Ground-state energy of a 2:1 mixture of parallel dipoles with Z = 1 and 8 in 2 dimensions

Classical parallel dipoles of the species P and Q, with moments Z = 1 and 8, fill a plane in the proportions 2:1. The pair energy is Z_i Z_j/r³. The dipoles are normal to the plane, and there is one per unit area on average. Bound E₀, the infimum of the energy per formula unit P₂Q over all periodic arrangements, with any cell.

Bounds are rounded outwards (lower ones down, upper ones up). Gaps and other differences come from the printed bounds.

Write 1/r³ = (2/√π) ∫ √τ exp(−τr²) dτ. Each Gaussian is nonnegative and so is its transform, so it contributes at least the larger of 0 and ½[(100/3)π/τ − 66], from the mean density and ΣZ² = 66. They cross at τ = (50/99)π. Integrating gives Onsager's smearing bound, E₀ ≥ (4π/3) × 66 × (50/99)^(3/2) ≥ 99.2.

A crystal with the energy ε per particle at density 1 has ερ^(3/2) at density ρ. Coexisting crystals at equal pressure then have the mean energy ⟨ε^(2/5)⟩^(5/2), so the table gives ε^(2/5). It has the pure crystals and the best compounds tried (overall or for this composition), whose free parameters are tuned within a range.
formula | structure type | if unmixed | change | value, at most
P | triangular | – | – | 1.816362
Q | triangular | – | – | 9.586815
PQ | checkerboard | 5.701589 | −0.070 | 5.631502
P₂Q | double rows (b/a = 2.44) | 4.406513 | −0.078 | 4.328155
P₂Q | centred honeycomb | 4.406513 | −0.069 | 4.337037
P₂Q | snub square | 4.406513 | 0.027 | 4.434010
P₃Q | centred kagome | 3.758975 | −0.032 | 3.727051
P₄Q | squares in squares | 3.370453 | −0.067 | 3.303016
P₆Q | triangles in triangles | 2.926427 | −0.033 | 2.893772
The lowest combination with the right composition is P₂Q, with E ≤ 116.918. Here P₂Q is c2mm with a = 1.567 and b/a = 2.444, P at (0, 0.289), Q at (0, 0).

More generally, replace each pair energy by a smooth h_ij(r) that is no larger. If the matrix of Fourier transforms ĥ_ij(k) is positive semidefinite, the sum of h over all pairs and self-pairs is a sum of squares over k, so keeping k = 0 alone gives E₀ ≥ [Σ n_i n_j ĥ_ij(0)/3 − Σ n_i h_ii(0)]/2, where n = 2, 1. A semidefinite program takes h_ij as a Gaussian-smoothed pair energy plus a polynomial in r² times a Gaussian, and interval arithmetic verifies it. Its dual is the relaxed optimum, a set of neighbour shells (uncertified, and counted only above 0.02 neighbours) that no crystal need have. The table has the nearest shell of each kind of pair. Gaps are relative to the size of the upper bound.
method | P around P | Q around P | Q around Q | lower bound | gap | seconds (per Gaussian width)
Gaussians | – | – | – | 99.2 | 15% | –
degree 3 | 1.74 at 0.80 | 3.57 at 1.16 | 41.1 at 2.04 | 115.82 | 0.94% | 0.2
degree 7 | 1.56 at 0.81 | 3.28 at 1.13 | 2.17 at 1.61 | 116.660 | 0.22% | 0.4
degree 15 | 1.52 at 0.81 | 3.24 at 1.13 | 2.1 at 1.60 | 116.736 | 0.16% | 0.7
degree 25 | 1.52 at 0.81 | 3.24 at 1.13 | 2.1 at 1.60 | 116.737 | 0.15% | 1.4
So 116.737 ≤ E₀ ≤ 116.918. For comparison, P₂Q has 2 P around P at 0.84, 1 Q around P at 1.11 and 2 Q around Q at 1.57.

Do the species mix? For one species with Z = 1 at density 1, the same method proves an energy ε of at least 4.4463725 per particle. By scaling, a fully separated state, whatever its crystals, has E ≥ 3[Σ n (Z²ε)^(2/5)/3]^(5/2) ≥ 122.280, and the pure crystals above give E ≤ 122.281. The combination above is lower, so mixing saves between 5.362 and 5.544 per formula unit.